Free energy of a spin-1/2 Heisenberg cluster of seven sites

Quantum spins a, b, c, d, e, f, g of size 1/2 have H = ΣJ S·S′ = a·b + a·c + a·e + a·g + 2 (b·d + b·f + c·d + c·f + d·f). With ħ and Boltzmann's constant 1, bound F = −T ln Z at T = 2.

Bounds are rounded outwards (lower ones down, upper ones up), and the gaps between them come from the printed numbers.

There are 2⁷ = 128 states. With X = S(S + 1) = 3/4, the means mₙ of Hⁿ over them are m₁ = 0, m₂ = ΣJ²XX′/3 = (4×(3/4)² + 5×4×(3/4)²)/3 = 9/2 and, with two triangles, bdf and cdf, m₃ = (2/3)ΣΠ(JX) − ΣJ³XX′/6 = (2/3)(2×27/8) − (99/4)/6 = 3/8. Exact integer traces give the next ones as 1359/32, −105/8, 8331/16, −70077/128.

Adding angular momenta, a·(b + c + e + g) ≥ −3/2, 2 (b·d + b·f + d·f) ≥ −3/2 and 2 c·(d + f) ≥ −2, so H ≥ −5. Parallel spins give the ceiling 7/2.

Z/128 is the mean over the spectrum of φ(x) = exp(−(1/2)x), whose derivatives alternate in sign. A Gauss, Radau or Lobatto rule replaces the spectrum by a few weighted nodes with the same first K moments. It fixes none, one or both of those two ends as nodes, and the others are the roots of an orthogonal polynomial. By Hermite's remainder it overestimates Z if it has a node at −5, and otherwise underestimates it.
K = 2: Radau gives (9/59) φ(−5) + (50/59) φ(9/10) ≈ 1.858 + 0.540, so F ≥ −11.454.
   Radau gives (49/67) φ(−9/7) + (18/67) φ(7/2) ≈ 1.391 + 0.047, so F ≤ −10.430.
K = 3: Lobatto gives (537/7871) φ(−5) + 0.7214 φ(−57/104) + 0.2104 φ(7/2) ≈ 0.8312 + 0.9488 + 0.0366, so F ≥ −10.898.
   Gauss, from the roots of 12x² − x − 54, gives 0.5098 φ((1 − √2593)/24) + 0.4902 φ((1 + √2593)/24) ≈ 1.442 + 0.166, so F ≤ −10.654.
K = 4: Radau, from the roots of 1004x² − 1267x − 3453, gives 0.03806 φ(−5) + 0.5873 φ(−1.328) + 0.3746 φ(2.590) ≈ 0.4637 + 1.1409 + 0.1026, so F ≥ −10.774.
   Radau, from the roots of 716x² + 1597x − 1092, gives 0.3073 φ(−2.779) + 0.53222 φ(0.54877) + 0.1605 φ(7/2) ≈ 1.233 + 0.405 + 0.028, so F ≤ −10.724.
K = 5: Lobatto, from the roots of 47056x² + 36148x − 109479, gives 0.02358 φ(−5) + 0.4322 φ(−1.957) + 0.4071 φ(1.189) + 0.1371 φ(7/2) ≈ 0.287 + 1.150 + 0.225 + 0.024, so F ≥ −10.749.
   Gauss, from the roots of x³ + 0.82711x² − 9.5064x − 4.0970, gives 0.18087 φ(−3.3193) + 0.53546 φ(−0.42336) + 0.28367 φ(2.9155) ≈ 0.951 + 0.662 + 0.066, so F ≤ −10.740.
K = 6: Radau, from the roots of x³ − 0.7919x² − 7.463x + 1.471, gives 0.01620 φ(−5) + 0.2993 φ(−2.470) + 0.4453 φ(0.1941) + 0.2392 φ(3.068) ≈ 0.197 + 1.029 + 0.404 + 0.052, so F ≥ −10.745.
   Radau, from the roots of x³ + 3.0750x² − 4.4927x − 7.5253, gives 0.10824 φ(−3.7383) + 0.47706 φ(−1.1254) + 0.2980 φ(1.789) + 0.1167 φ(7/2) ≈ 0.7017 + 0.8374 + 0.1218 + 0.0203, so F ≤ −10.743.

Twenty traces took <0.01 s. Gaps are relative to −T ln 128 − F, which is 1.04 at the last row's midpoint.
K | F ≥ | F ≤ | gap
6 | −10.7445 | −10.7431 | 0.13%
7 | −10.74376 | −10.74358 | 0.017%
8 | −10.743673 | −10.743652 | 0.0020%
9 | −10.7436644 | −10.7436623 | 0.00020%
10 | −10.74366340 | −10.74366319 | 2.0×10⁻⁵%
For the lower bound at K = 6, the bond-by-bond floor −21/2 gives −10.7487, and the floor −4.68 from a certified diagonalization gives −10.7442.

The susceptibility has χT = tr M²e^(−H/T)/Z, with M = ΣSᶻ. The same rules bound that trace, on the spectrum weighted by M², and it is divided by the opposite bound on Z. The mean of M² over all states is ΣX/3 = 7/4, that of M²H is (2/9)ΣJXX′ = 7/4, and higher powers of H give 37/4, 617/32, 11665/128, 26919/128. With K = 12:
T | F ≥ | F ≤ | χT ≥ | χT ≤
8 | −39.096 | −39.095 | 1.543 | 1.544
4 | −19.957 | −19.956 | 1.364 | 1.365
2 | −10.744 | −10.743 | 1.089 | 1.090
1 | −6.673 | −6.672 | 0.758 | 0.759
1/2 | −5.226 | −5.224 | 0.441 | 0.444